Bounds on Li₄¹⁰⁺ (line with spacings R, 3R/2 and R, R = 0.8 bohr) carried over from other molecules

Two electrons move in the continuum around fixed nuclei: Li(1), Li(2), Li(3) and Li(4) lie on a line in that order, with spacings R, 3R/2 and R, where R = 0.8. In atomic units Ĥ = h₁ + h₂ + 1/r₁₂, with h = −∇²/2 − 3/r_Li(1) − 3/r_Li(2) − 3/r_Li(3) − 3/r_Li(4). Energies omit the nuclear repulsion, 2·9/0.8 + 9/1.2 + 2·9/2 + 9/2.8 ≈ 42.214. The point group is D∞h, of whose rotations about the z axis only multiples of 45° are used to sort the states. How well do certified results for other charges and sizes bound the energy E of its lowest singlet and triplet, with no new integral?

Bounds are rounded outwards (lower ones down, upper ones up), with L/κ and its weighted sum rounded down and the cost of missing charge up. Percentages come from the printed numbers.

Let another molecule have the certified lower bound L, and fit on some of these centres when enlarged κ times. Scaling gives κT − ΣZ/r + 1/r₁₂ ≥ L/κ with its charges Z, where T is the kinetic energy. Averaging over equivalent placings shares those charges out. From a library of solved molecules of comparable charge and size, a linear program picks some, with weights w that use no more repulsion than Ĥ has (Σw ≤ 1), and leave a share t = 1 − Σwκ ≥ 0 of T. If charges totalling z are missing once w is rounded down, they and tT are bounded like a hydrogenic atom, which costs z²/t for singlets and 5z²/(8t) for triplets. Then E is at least Σ wL/κ less that cost. Each row names a molecule, its charges and the centres that it is put on, and κ is the first two centres' distance here over that in the molecule (rounded up if irrational). The linear program is run with molecules of up to two, three and then four centres, and a run is left out if it closes under a tenth of the remaining gap to the direct upper bound below.

singlets of diatomics | L | κ | Z at Li(1) | Z at Li(2) | L/κ | w
Ne₂¹⁸⁺ (10, 10) on Li(1), Li(3) | −115.216 | 2/1.25 = 1.6 | 5 | 5 | −72.010 | 0.375
F₂¹⁶⁺ (9, 9) on Li(1), Li(3) | −94.620 | 2/1.25 = 1.6 | 4.5 | 4.5 | −59.138 | 0.25
weighted sum |  | 1 | 3 | 3 | −41.7883 | 0.625

No charge is missing, so E ≥ −41.7883.

singlets of up to four centres | L | κ | Z at Li(1) | Z at Li(2) | L/κ | w
He₄⁶⁺ (2, 2, 2, 2) on Li(1), Li(2), Li(3), Li(4) | −10.484 | 0.8/1.25 = 0.64 | 2 | 2 | −16.382 | 25/56
Be₄¹⁴⁺ (4, 4, 4, 4) on Li(1), Li(2), Li(3), Li(4) | −36.851 | 0.8/0.8 = 1 | 4 | 4 | −36.851 | 25/56
C₂¹⁰⁺ (6, 6) on Li(1), Li(3) | −50.861 | 2/0.8 = 2.5 | 3 | 3 | −20.345 | 3/28
weighted sum |  | 1 | 3 | 3 | −25.9446 | 1

No charge is missing, so E ≥ −25.9446. From above, the library's best singlet trial function for this shape, that of He₄⁶⁺ (2, 2, 2, 2) on Li(1), Li(2), Li(3), Li(4), with κ = 0.64, has T ≤ 4.062, 1/r₁₂ ≤ 0.443 and Σ1/r ≥ 1.506 at Li(1)/Li(4) and 2.240 at Li(2)/Li(3), so E ≤ 4.062/0.64² + (0.443 − 6·1.506 − 6·2.240)/0.64 ≤ −24.509.

triplets of diatomics | L | κ | Z at Li(1) | Z at Li(2) | L/κ | w
Ne₂¹⁸⁺ (10, 10) on Li(1), Li(3) | −115.216 | 2/1.25 = 1.6 | 5 | 5 | −72.010 | 0.375
F₂¹⁶⁺ (9, 9) on Li(1), Li(3) | −94.619 | 2/1.25 = 1.6 | 4.5 | 4.5 | −59.137 | 0.25
weighted sum |  | 1 | 3 | 3 | −41.7880 | 0.625

No charge is missing, so E ≥ −41.7880.

triplets of up to four centres | L | κ | Z at Li(1) | Z at Li(2) | L/κ | w
LiHe₃⁷⁺ (3, 2, 2, 2) on Li(1), Li(2), Li(3), Li(4) | −14.364 | 0.8/1 = 0.8 | 2.5 | 2 | −17.955 | 0.529
Be₄¹⁴⁺ (4, 4, 4, 4) on Li(1), Li(2), Li(3), Li(4) | −36.768 | 0.8/0.8 = 1 | 4 | 4 | −36.768 | 0.397
C₂¹⁰⁺ (6, 6) on Li(2), Li(3) | −56.120 | 1.2/0.5 = 2.4 | 0 | 6 | −23.384 | 0.044
C₂¹⁰⁺ (6, 6) on Li(1), Li(3) | −49.728 | 2/0.8 = 2.5 | 3 | 3 | −19.892 | 0.029
weighted sum |  | 0.9983 | 2.9975 | 2.997 | −25.7009 | 0.999

With z = 2·0.0025 + 2·0.003 and t = 0.0017, E ≥ −25.7009 − 0.0445 = −25.7454. From above, the library's best triplet trial function for this shape, that of He₄⁶⁺ (2, 2, 2, 2) on Li(1), Li(2), Li(3), Li(4), with κ = 0.64, has T ≤ 4.246, 1/r₁₂ ≤ 0.394 and Σ1/r ≥ 1.556 at Li(1)/Li(4) and 2.213 at Li(2)/Li(3), so E ≤ 4.246/0.64² + (0.394 − 6·1.556 − 6·2.213)/0.64 ≤ −24.352.

Solving this system directly shows the losses. In brackets is each bound's distance from the direct upper bound, relative to the ionization energy (the ion's ground energy, from a separate trial function, less this level's upper bound: −12.773 + 24.555 = 11.782 for ¹Σg⁺, −12.773 + 24.380 = 11.607 for ³Σu⁺):

spin | direct enclosure | direct, without electron repulsion | carried lower bounds | carried upper bound
singlet | [−24.555821, −24.555585] | −25.552 (8.5%) | −41.7883 (146%), −25.9446 (12%) | −24.509 (0.40%)
triplet | [−24.3805291, −24.3804790] | −25.028 (5.6%) | −41.7880 (150%), −25.7454 (12%) | −24.352 (0.25%)